A particle in a convex heptagon

The vertices are A(0, 0), B(7, 0), C(8, 2), D(8, 3), E(7, 5), F(4, 5) and G(1, 2). Bound the lowest eigenvalue λ of the continuum −∇² with hard walls.

Bounds are rounded outwards (lower ones down, upper ones up), and mean energies are rounded up. Gaps and errors come from the printed bounds.

Each side has a linear function d that vanishes on it, and a point's distance from it is d/|∇d|.

side | function | length | value at (5, 5/2) | length/distance
AB | d₁ = y | 7 | 5/2 | 14/5
BC | d₂ = y + 14 − 2x | √5 | 13/2 | 10/13
CD | d₃ = 8 − x | 1 | 3 | 1/3
DE | d₄ = 19 − 2x − y | √5 | 13/2 | 10/13
EF | d₅ = 5 − y | 3 | 5/2 | 6/5
FG | d₆ = x + 1 − y | 3√2 | 7/2 | 12/7
GA | d₇ = 2x − y | √5 | 15/2 | 2/3

The area is S = 29.5, the perimeter P = 21.951, and the last column adds up to Q = 8.2527. As d₁ + d₅ = 5, the inradius is R ≤ 5/(1 + 1) ≤ 2.500. With j = 2.4048255… the first zero of J₀, the classical inequalities for convex regions give:

name | inequality | bound
Hersch | λ ≥ (π/2R)² | 0.3947
Makai | λ ≥ (πP/4S)² | 0.3415
Faber–Krahn | λ ≥ πj²/S | 0.6158
Pólya–Szegő | λ ≤ j²Q/2S | 0.8090
Pólya | λ ≤ (πP/2S)² | 1.367

Next, |∇ψ|² = (1/3)(∂xψ)² + (2/21)(∂xψ + 3∂yψ)² + (1/7)(2∂xψ − ∂yψ)². The longest chords in these directions are 7×(1, 0) (between G and C), (5/3)×(1, 3) (between F and (7/3, 0)) and (8/3)×(2, −1) (between B and (5/3, 8/3)). On a chord t×v, the squared derivative along v costs at least π²/t², so λ ≥ π²(1/147 + 6/175 + 9/448) ≥ 0.6037.

Barta's bound is the infimum of −∇²φ/φ for a positive φ. With φ = d₁^0.9 d₂^0.2 d₃^0.8 d₄^0.1 d₅^0.7 d₆^0.4 d₇^0.6 that ratio is

0.09/d₁² + 0.8/d₂² + 0.16/d₃² + 0.45/d₄² + 0.21/d₅² + 0.48/d₆² + 1.2/d₇² − 0.36/(d₁d₂) + 0.18/(d₁d₄) + 1.26/(d₁d₅) + 0.72/(d₁d₆) + 1.08/(d₁d₇) − 0.64/(d₂d₃) − 0.12/(d₂d₄) + 0.28/(d₂d₅) + 0.48/(d₂d₆) + 1.2/(d₂d₇) − 0.32/(d₃d₄) + 0.64/(d₃d₆) + 1.92/(d₃d₇) − 0.14/(d₄d₅) + 0.08/(d₄d₆) + 0.36/(d₄d₇) − 0.56/(d₅d₆) − 0.84/(d₅d₇) − 1.44/(d₆d₇).

Exact Bernstein coefficients on 13 triangles show it to be at least 0.476. At (5, 2.8), where d = (2.8, 6.8, 3, 6.2, 2.2, 3.2, 7.2), it is 0.4778. This bound is below Faber–Krahn's.

Crouzeix–Raviart elements prove λ₂ ≥ 1.46, so Temple's bound is mean − variance/(1.46 − mean). The trial states are d₁d₂d₃d₄d₅d₆d₇ times a polynomial. The mean energy and variance below belong to the polynomial that is best for Temple, and Rayleigh's upper bound has its own.

degree | terms | mean | variance | Temple | Rayleigh | gap/Rayleigh | time
0 | 1 | 1.110 | 1.40 | no bound | 1.110 | – | 10 ms
1 | 3 | 0.8310 | 0.3007 | 0.3529 | 0.8137 | 57% | 10 ms
2 | 6 | 0.7776 | 0.2486 | 0.4132 | 0.7592 | 46% | 10 ms
4 | 15 | 0.7782 | 0.1833 | 0.5093 | 0.7276 | 30% | 20 ms
6 | 28 | 0.7772 | 0.14014 | 0.5719 | 0.7180 | 20% | 40 ms
8 | 45 | 0.7721 | 0.119 | 0.5991 | 0.7144 | 16% | 60 ms

Lehmann–Goerisch with 1046 quintic finite-element functions gives 0.7112739 ≤ λ ≤ 0.7112752. Measured from the latter, Temple's error at degree 8 is about 36 times Rayleigh's. At G, with 161.6°, ψ grows as r^1.11, but these polynomials as r².